Heat-bath dynamics of the paths of a 4-state Markov chain

A doubly infinite sequence of the letters a, b, c, d is a stationary Markov chain, whose transition matrix is [[1,1,0,2], [2,0,2,0], [2,0,1,1], [1,0,2,1]]/4. At rate 1 each site is redrawn given all the others. Bound the generator's gap Δ in equilibrium.

All bounds are rounded outwards (lower ones down, upper ones up). The percentage width comes from the printed bounds.

Minus the generator is H = Σhᵢ, with projectors hᵢ = 1 − (conditional average over site i). In each context, with a dot for that site, the odds of a:b:c:d are
1:2:0:2 in a·a
0:1:0:2 in a·c
1:0:0:1 in a·d
1:0:2:0 in b·a
2:0:1:0 in b·d
2:0:2:1 in c·a d·d
0:0:1:2 in c·c
4:0:1:1 in c·d
1:0:4:1 in d·a
0:0:1:1 in d·c
Elsewhere its value is forced.
The moves connect all fillings of 2 or more sites, so only constants are invariant.

Path coupling gives Δ ≥ κ if a one-site difference between two copies always heals faster, by κ, than it spreads. The same update rule extends to forbidden configurations, so the copies may pass through those. The difference heals at rate 1, and spreads at the total variation by which it shifts a neighbour's law. When the site beyond is a, b, c, d, that is:
difference | left | right | worst total
a/b | 4/5, 2/3, 3/5, 5/6 | 4/5, 0, 1, 1/2 | 11/6
a/c | 4/15, 1/3, 7/15, 1/3 | 3/5, 0, 1/3, 1/3 | 16/15
a/d | 2/5, 1/3, 4/15, 4/15 | 2/3, 0, 1/2, 2/5 | 16/15
b/c | 1, 1, 1, 1 | 4/15, 0, 2/3, 1/6 | 5/3
b/d | 1/2, 1/3, 1/3, 3/5 | 1/6, 0, 1/2, 4/15 | 11/10
c/d | 1/2, 2/3, 2/3, 2/5 | 4/15, 0, 1/6, 4/15 | 14/15
So κ = 1 − 11/6 = −5/6, which fails.

H² is H plus anticommutators, and only nearby ones can be negative. They obey {hᵢ,hⱼ} ≥ −c(hᵢ + hⱼ), with c the largest canonical correlation below 1 between the two sites, given the rest. The leading cases, one for each nonzero value:
context | joint weights | c²
a··a | [[1,2,0,2], [2,0,4,0], [0,0,0,0], [2,0,8,2]] | 900x² − 531x + 22 = 0, x = 0.545
a··c | [[0,1,0,2], [0,0,1,0], [0,0,0,0], [0,0,2,2]] | 36x² − 21x + 1 = 0, x = (7 + √33)/24
a··d | [[1,0,0,1], [2,0,1,0], [0,0,0,0], [2,0,2,1]] | 900x² − 229x + 9 = 0, x = 0.206
b··a | [[1,2,0,2], [0,0,0,0], [2,0,2,1], [0,0,0,0]] | 7/15
b··c | [[0,2,0,4], [0,0,0,0], [0,0,1,2], [0,0,0,0]] | 1/3
c··a | [[2,4,0,4], [0,0,0,0], [2,0,2,1], [1,0,4,1]] | 4500x² − 2605x + 114 = 0, x = 0.531
c··c | [[0,4,0,8], [0,0,0,0], [0,0,1,2], [0,0,2,2]] | 324x² − 135x + 1 = 0, x = (15 + √209)/72
c··d | [[4,0,0,4], [0,0,0,0], [4,0,1,1], [2,0,2,1]] | 2700x² − 711x + 25 = 0, x = 0.222
d··a | [[1,2,0,2], [0,0,0,0], [4,0,4,2], [1,0,4,1]] | 4500x² − 2405x + 131 = 0, x = 0.473
d··c | [[0,1,0,2], [0,0,0,0], [0,0,1,2], [0,0,1,1]] | 180x² − 69x + 1 = 0, x = (23 + √449)/120
So c ≤ 0.739: H² ≥ (1 − 2c)H has coefficient −0.478 and fails.

The transfer matrix on a, b, c, d is [[1,1,0,2], [2,0,2,0], [2,0,1,1], [1,0,2,1]]/4. From (x − 1)(64x³ + 16x² + 4x − 1) = 0 its top eigenvalue is 1, with left vector (28, 7, 22, 26) and right (1, 1, 1, 1). So P(aa) = 7/83, P(ab) = 7/83, P(ad) = 14/83, P(ba) = 7/166, P(bc) = 7/166, P(ca) = 11/83, P(cc) = 11/166, P(cd) = 11/166, P(da) = 13/166, P(dc) = 13/83, P(dd) = 13/166.

Upper bounds. A test function Σₓe^(ikx)uₓ gives Δ ≤ f/S, its Dirichlet form over its variance, per site. Below, [w] is 1 where the string w occurs and 0 elsewhere. For u = [a] − [b] at k = π, f sums probability × rate × |change|² over one direction of each move that contributes: (b→a)a 7/166 × 1/5 × 4; a(d→a)a 7/166 × 1/5 × 1; a(d→a)d 7/166 × 1/2 × 1; a(d→b)a 7/166 × 2/5 × 1; a(d→b)c 7/83 × 1/3 × 1; b(c→a)a 7/332 × 1/3 × 1; b(c→a)d 7/664 × 2/3 × 1; c(c→a)a 11/332 × 2/5 × 1; c(c→a)d 11/664 × 2/3 × 1; c(d→a)a 11/664 × 2/5 × 1; c(d→a)d 11/664 × 2/3 × 1; d(c→a)a 13/166 × 1/6 × 1; d(c→a)d 13/332 × 2/5 × 1; d(d→a)a 13/664 × 1/6 × 1; d(d→a)d 13/664 × 2/5 × 1. S is the Fourier sum of the covariances at all distances, and both come from unrounded values. The best few distinct bounds from each length of string, with k the best multiple of π/2 or π/3 for each u:
u | mean | covariance at distance 0, 1, … | k | S | f | Δ ≤
[a] | 28/83 | 1540/6889, −203/6889, −231/27556 | 2π/3 | 0.279 | 533/3984 | 0.480
[a] − [b] | 21/83 | 2464/6889, −0.106, −21/27556 | π | 2352/4399 | 271/1328 | 0.382
[a] − [d] | 2/83 | 4478/6889, −585/6889, 51/55112 | π | 3438/4399 | 0.4145 | 0.531
[b] − [c] | −15/83 | 2182/6889, −59/6889, −887/55112 | 2π/3 | 0.3632 | 0.1814 | 0.500
[ab] | 7/83 | 532/6889, −49/6889, 189/55112 | π | 420/4399 | 133/2490 | 0.560
[ca] | 11/83 | 792/6889, −121/6889, −121/6889 | π/2 | 0.1475 | 473/4980 | 0.644
Optimizing u on 2, 3, 4, 5 sites (7, 21, 60, 173 parameters, 0.1 s) gives Δ ≤ 0.237, 0.2246, 0.2237, 0.2236 at k = 35π/48.

Lower bounds. Let εₘ be the least nonzero level of m consecutive terms with the worst fixed boundary. Terms more than 1 apart commute, so their products are ≥ 0, and ‖h‖ ≤ 1. Squaring the block and adding its translates, as Knabe did, then gives Δ ≥ (mεₘ − 1)/(m − 1). Gosset and Mozgunov's weights j(m + 1 − j) on the terms give (35/32)(ε₅ − 1/7) at m = 5. A semidefinite program also finds a γ for which H² − γH splits into positive m-term pieces and positive distant products, so Δ ≥ γ.
m | largest matrix | εₘ ≥ | that boundary | Knabe | Gosset–Mozgunov | unknowns in the program | γ | seconds
2 | 9 | 0.2616 | a…a | none | none | 21 | 0.0104 | 0.09
3 | 26 | 0.2182 | b…a | none | none | 258 | 0.199 | 0.2
4 | 75 | 0.2182 | b…a | none | 0.0216 | 2387 | 0.2207 | 4
5 | 216 | 0.2182 | b…b | 0.0227 | 0.0824 | – | not run | 0.2

So 0.2207 ≤ Δ ≤ 0.2236, a width of 1.3% of the upper bound.